Casimir bounds for Cr₁₀ as a ring of 10 with third-neighbour bonds

All 10 sites are Cr³⁺ (s = 3/2). H = Σ J Sᵢ·Sⱼ over 20 bonds (model values, cm⁻¹):
J = 12 on 1–2, 1–10, 2–3, 3–4, 4–5, 5–6, 6–7, 7–8, 8–9, 9–10
J = 6 on 1–4, 1–8, 2–5, 2–9, 3–6, 3–10, 4–7, 5–8, 6–9, 7–10
Bound E₀, the lowest of its 1,048,576 energies, by splitting H into solvable pieces.

Bounds are rounded outwards (lower ones down, upper ones up). Gaps, the slack and its shares come from the printed numbers.

If H is a sum of pieces, E₀ is at least the sum of their lowest eigenvalues. S(A) sums the spins on the sites A, so S(A)² = Σ s(s+1) + 2Σ Sᵢ·Sⱼ. Two such spins of sizes a and b, coupled to c (written a ⊗ b → c), have S(A)·S(B) = [c(c+1) − a(a+1) − b(b+1)]/2. Images are under the 20 symmetries generated by (2 10)(3 9)(4 8)(5 7) and (1 2 3 4 5 6 7 8 9 10).

Minimizing each bond, E₀ ≥ −10×12×(3/2)×(3/2 + 1) − 10×6×(3/2)×(3/2 + 1) = −675. That would need S₁·S(2,4,8,10) = −4×3.75 = −15, below its minimum −10.5.

A star is a site with some of its neighbours. A linear program shares the couplings among stars:
  3 S₁·S(2,4,10) ≥ −3×(3/2)×(9/2 + 1) = −24.75 [20 images]
Pairs in several pieces get their full J: 4×3 = 12 on 1–2; 2×3 = 6 on 1–4 (and pairs equivalent by symmetry). So E₀ ≥ −20×24.75 = −495. Bicliques such as S(1,3)·S(2,4,10) gain nothing.

Any state's mean energy bounds E₀ from above. A collinear state with 2, 4, 6, 8, 10 down satisfies every bond and gives −10×27 − 10×13.5 = −405. In a coupled state Sᵢ acts as gᵢS(A) (projection theorem), with g = 1 at first. Joining A to B adds the energy K times the product S(A)·S(B), where K = Σ J gᵢgⱼ over the bonds between them:
  Align S(2,4,8,10) to 6: g = 1/4.
  Align S(3,5,7,9) to 6: g = 1/4.
  S₁ with S(2,4,8,10), 3/2 ⊗ 6 → 9/2: product (24.75 − 3.75 − 42)/2 = −10.5, K = 2×12×(1/4) + 2×6×(1/4) = 9, energy −94.5; g scales by (3.75 − 10.5)/24.75 = −3/11 and 14/11.
  S(1,2,4,8,10) with S₆, 9/2 ⊗ 3/2 → 6: product (42 − 24.75 − 3.75)/2 = 6.75, K = 0, energy 0; g scales by (24.75 + 6.75)/42 = 3/4 and 1/4.
  S(1,2,4,6,8,10) with S(3,5,7,9), 6 ⊗ 6 → 0: product (0 − 42 − 42)/2 = −42, K = 6×12×(21/88)×(1/4) + 6×6×(21/88)×(1/4) + 2×6×(1/4)×(1/4) + 2×12×(1/4)×(1/4) = 765/88, energy −16065/44.
So E₀ ≤ −94.5 − 16065/44 = −20223/44, with S = 0.

method | certified E₀ | relative gap to −471.25
20 bonds | ≥ −675.00 | 43%
+ 110 stars | ≥ −495.00 | 5.0%
+ 50 bicliques | ≥ −495.00 | 5.0%
+ mixtures of S(A)², S(B)², S(A)·S(B) (<0.1 s) | ≥ −495.00 | 5.0%
SDP, ⟨O†O⟩ ≥ 0 for O linear in the spins (5 moments, <0.1 s) | ≥ −675.01 | 43%
SDP, O quadratic (76 moments, 0.1 s) | ≥ −472.03 | 0.17%
collinear | ≤ −405.00 | 14%
coupled | ≤ −459.61 | 2.5%
matrix-product state (80 multiplets kept, S = 0, 0.8 s) | ≤ −471.25 | 0

Uncertified ⟨Sᵢ·Sⱼ⟩, averaged over images, in the matrix-product state (coupled state in brackets): −2.73 (−2.55) on 1–2, −2.40 (−2.55) on 1–4. The last split's slack, −471.25 + 495 = 23.75, divides among its pieces by how far their means in that state (from unrounded correlations) exceed their minima:
piece | mean | minimum | share with images
3 S₁·S(2,4,10) | −23.563 | −24.75 | 100%